Saturation field of competing exchange on a bond-depleted triangular lattice, J = (1, −1, 0.8, 0.5)

Spins 1/2 sit on an infinite triangular lattice with 1/6 of its bonds removed. Its 2D cell has four sites (A1, A2, B1, B2), and A1(1,0) is A1 shifted by (1,0) cells. Each cell's ten bonds form four symmetry classes:
class 1, J₁ = 1: A1–A1(1,0), A2–A2(1,0) (making chains)
class 2, J₂ = −1: A1–B2(0,−1), A1–B2(−1,−1), A2–B1, A2–B1(−1,0) (making chains)
class 3, J₃ = 0.8: B1–B2, B1–B2(1,0) (making chains)
class 4, J₄ = 0.5: A1–A2, A1–A2(−1,0) (making chains)
H = Σ J Sᵢ·Sⱼ − h Σ Sᶻᵢ counts each bond once, with ħ = 1. Bound h*, the least h at which the fully polarized state is a ground state.

Bounds are rounded outwards (lower ones down, upper ones up). Gaps come from the printed bounds.

Let p₁, p₂, p₃, p₄ average the singlet projector Π = 1/4 − S·S by class, and n average ν = 1/2 − Sᶻ. A cell's energy exceeds the polarized state's by −2p₁ + 4p₂ − 1.6 p₃ − p₄ + 4hn. Since 0 ≤ Πᵢⱼ ≤ νᵢ + νⱼ, and the antiferromagnetic couplings sum to 3 at A1 and 1.6 at B1, h* ≤ 3.

Give a magnon, or one flipped spin, the amplitudes u = 1, 0, 0, 0 on A1, A2, B1, B2, changing sign with each step along the first axis. A bond's Π is then (Δu)²/2, and by class Σ(Δu)² is 4, 2 × 1² = 2, 0 and 2 × 1² = 2. So h* ≥ (4 − 2 + 0.5 × 2)/(2 × 1) = 3/2 = 1.5.

This optimized state lies below the polarized one for h under its entry, by interval arithmetic.
state | h* ≥
one magnon, with Bloch phases (159°, 0°) per cell | 1.545
A search for compact bound states of two, three or four magnons found none that beats one magnon.

Spread the coefficients of −2p₁ + 4p₂ − 1.6 p₃ − p₄ + 4hn over a cluster to make an operator W, perhaps with added terms whose weights cancel over equivalent places. If W ≥ 0, then summing its symmetry copies shows that no state lies below the polarized one, so h* ≤ h. Here are five of 38 clusters tried with tuned weights, each the best trade-off of bound and simplicity in its size range, except IV, picked as a weaker contrast:
I, a class-2 bond with five of its seven neighbours: A1, B2(0,−1), A1(1,0), A2, A2(−1,0), A1(−1,0), B1(−1,−1)
II, A1 with its six neighbours and two further sites: A1, A2, A2(−1,0), B1(−1,0), B2(0,−1), B2(−1,−1), B1(−1,−1), A1(1,0), A1(−1,0)
III, a class-4 bond with its eight neighbours and two further sites: A1, A2, A1(1,0), A2(−1,0), A1(−1,0), A2(1,0), B1(−1,0), B2(0,−1), B1, B2(−1,−1), B2, B1(−1,−1)
IV, a triangle with seven of its nine neighbours and two further sites: A1, A1(1,0), B2(0,−1), A2, A2(1,0), A2(−1,0), A1(−1,0), A1(2,0), B2(1,−1), B2(−1,−1), B1(1,−1), B1(−2,−1)
V, B1 with its four neighbours and nine further sites: B1, A2, A2(1,0), A1(1,0), B2, B2(1,0), B1(1,0), B1(−1,0), A2(−1,0), A2(2,0), A1, A1(2,0), A1(0,1), A1(2,1)
The table has the best h at which a search by Newton's method certified each, to 0.001, with the number of free weights in brackets.
cluster | sites | equal weights | tuned weights | added pair terms | added three-site terms | gap relative to 1.545 | seconds
I | 7 | 2.367 | 1.565 (11) | 1.548 (29) | 1.548 (78) | 0.19% | 0.9
II | 9 | 2.231 | 1.548 (8) | 1.548 (20) | 1.548 (60) | 0.19% | 2
III | 12 | 1.808 | 1.548 (11) | 1.548 (41) | not run | 0.19% | 2
IV | 12 | 2.708 | 1.565 (11) | 1.565 (33) | not run | 1.3% | 3
V | 14 | 3.487 | 1.548 (14) | 1.546 (58) | not run | 0.065% | 26

At h = 1.55, number the sites of II from 1 to 9 and share out these weights evenly:
Π, class 1, total −2: −1.896 over 1–8, 1–9; −0.104 over 2–3
Π, class 2, total 4: 1.972 over 1–5, 1–6; 0 over 2–4, 3–4; 2.028 over 5–8, 6–9
Π, class 3, total −1.6: −1.6 over 5–7, 6–7
Π, class 4, total −1: −0.541 over 1–2, 1–3; −0.459 over 2–8, 3–9
ν, A sites, total 3.1: 1.19 over 1; 0.798 over 2, 3; 1.112 over 8, 9
ν, B sites, total 3.1: 0.001 over 4; 1.75 over 5, 6; 1.349 over 7
With 1 to 6 flipped spins, W's lowest levels are 0.00093, 0.00084, 0.0018, 0.19, 0.60, 1.2, and no other sector of flipped spins goes below the least of them. Interval Cholesky factorization proves W ≥ 0.00084 outside the polarized state, where it vanishes, so h* ≤ 1.55. The table's 1.548 comes from a separate certificate at that h, with the weights tuned to seven decimals.

The best upper bound is the table's entry for V with added pair terms, whose certificate isn't printed. So 1.545 ≤ h* ≤ 1.546. The two sides are only 0.001 apart.